Band bottom of a base-centred orthorhombic array of antidots with space group Cccm

A particle in the infinite continuum has H = −∇²/(4π²) + V. The cell is spanned by perpendicular vectors of lengths 1, 0.8 and 1.25, with the extra translation (1/2, 1/2, 0). With centres in fractional coordinates, V = 1.5 in balls of radius 0.12 centred at (0.2, 0.05, 1/8), (0.2, 0.05, 7/8), (0.2, 0.95, 3/8), (0.2, 0.95, 5/8), (0.3, 0.45, 1/8), (0.3, 0.45, 7/8), (0.3, 0.55, 3/8) and (0.3, 0.55, 5/8); and V = 0 elsewhere. Bound its least energy E₀.

Bounds are rounded outwards (lower ones down, upper ones up), and each term in a sum's upper bound is rounded up. Percentage widths come from the printed numbers.

The balls fill f = 16×(4π/3)×0.12³ ≈ 0.115812 of the cell. So ⟨V⟩ ≈ 0.173718, its variance is σ² ≈ 0.2304, and 0 ≤ E₀ ≤ 0.1738. Wave vectors are listed in the reciprocal basis, so exp(2πi G·r) is periodic for integers G = (h, j, l) with h + j even, and |G|² = h² + 1.5625j² + 0.64l². The ground state is periodic, and every wave but the constant has kinetic energy t = |G|² ≥ 0.64. Temple's bound is ⟨V⟩ − σ²/(0.64 − ⟨V⟩) ≥ −0.321, no better than min V. Capping all those t at 0.64 lowers H to 0.64 + V minus 0.64 times the projector on the constant. So E is a lower bound if 0.64 + V − E is positive, with harmonic mean at least 0.64. At E = 0.0532 that mean is 1/(0.115812/2.0868 + 0.884188/0.5868) ≈ 0.64008.

The Fourier coefficients are V(G) = V f F S, where F = 3(sin x − x cos x)/x³ at x = 2π|G| × radius, and S is the mean of exp(−2πi G·r) over the centres. Let w sum |V(G)|² over a set of equivalent G, so that by Parseval the w total σ². Among the first shells, it vanishes for (0, 0, 1), (0, 0, 2), (2, 0, 1), (1, 1, 2) and (0, 0, 3). Off the constant, H ≥ t, so by the Schur complement any E below 0.64 with Σ w/(t − E) ≤ ⟨V⟩ − E is a lower bound. Try E = 0.1306, with F and w calculated from unrounded values:

G | count | t | x | F | S | w | w/(t − 0.1306) ≤
(1, 1, 0) | 4 | 2.5625 | 1.21 | 0.862 | 0.294 | 0.007742 | 0.00319
(1, 1, 1) | 8 | 3.2025 | 1.35 | 0.829 | −0.208 | 0.007172 | 0.00234
(2, 0, 0) | 2 | 4 | 1.51 | 0.790 | −0.809 | 0.024674 | 0.00638

The remaining 0.19081, or 83% of σ², has t ≥ 6.25 and adds at most 0.03119. The total, 0.04310, is under ⟨V⟩ − E ≥ 0.04311, so E₀ ≥ 0.1306, which beats 0.0532.

Now keep all waves below t = Λ, and write [g] for a function's matrix in them. Schur's bound subtracts ([V²] − [V]²)/(Λ − E) from [V]. Capping the kinetic energy at Λ replaces [V] by [1/(Λ + V − E)]⁻¹ − Λ + E, since a positive g is at least [1/g]⁻¹. Either way, E is a lower bound if t plus that matrix has no eigenvalue below E.

waves | Λ | Ritz (upper) | Schur | capped | width/(⟨V⟩ − E₀) | time
1 | 0.640 | 0.18 | −0.13 | 0.05 | 610% | 4 ms
17 | 4 | 0.169 | 0.115 | 0.128 | 192% | 5 ms
43 | 8.32 | 0.160 | 0.141 | 0.143 | 80% | 9 ms
157 | 17.6 | 0.1534 | 0.1497 | 0.1498 | 17% | 54 ms
399 | 33.3 | 0.1526 | 0.1511 | 0.1512 | 6.6% | 0.3 s
979 | 61.6 | 0.15239 | 0.15178 | 0.15179 | 2.8% | 2.7 s

So 0.15179 ≤ E₀ ≤ 0.15239. The table's percentages take ⟨V⟩ − E₀ as 0.021328. From 157 waves on, the width falls about as Λ^−1.4. The Ritz state has kinetic energy 0.019, and 8.9% of its weight in the balls, which fill 12%.

Second-order perturbation theory has Σw/t ≈ 0.003021 + 0.002240 + 0.006169, plus at most 0.03053. Its energy, in [0.1317, 0.1623], isn't placed on either side of E₀ by these bounds.

At other strengths:

V scaled by | ⟨V⟩ | capped, one wave | E₀ from 399 waves
−1 | −0.1737 | −0.9742 | [−0.2022, −0.2001]
0.25 | 0.0434 | 0.0281 | [0.04189, 0.04200]
1 | 0.1737 | 0.0532 | [0.1512, 0.1526]
4 | 0.6949 | 0.0676 | [0.427, 0.442]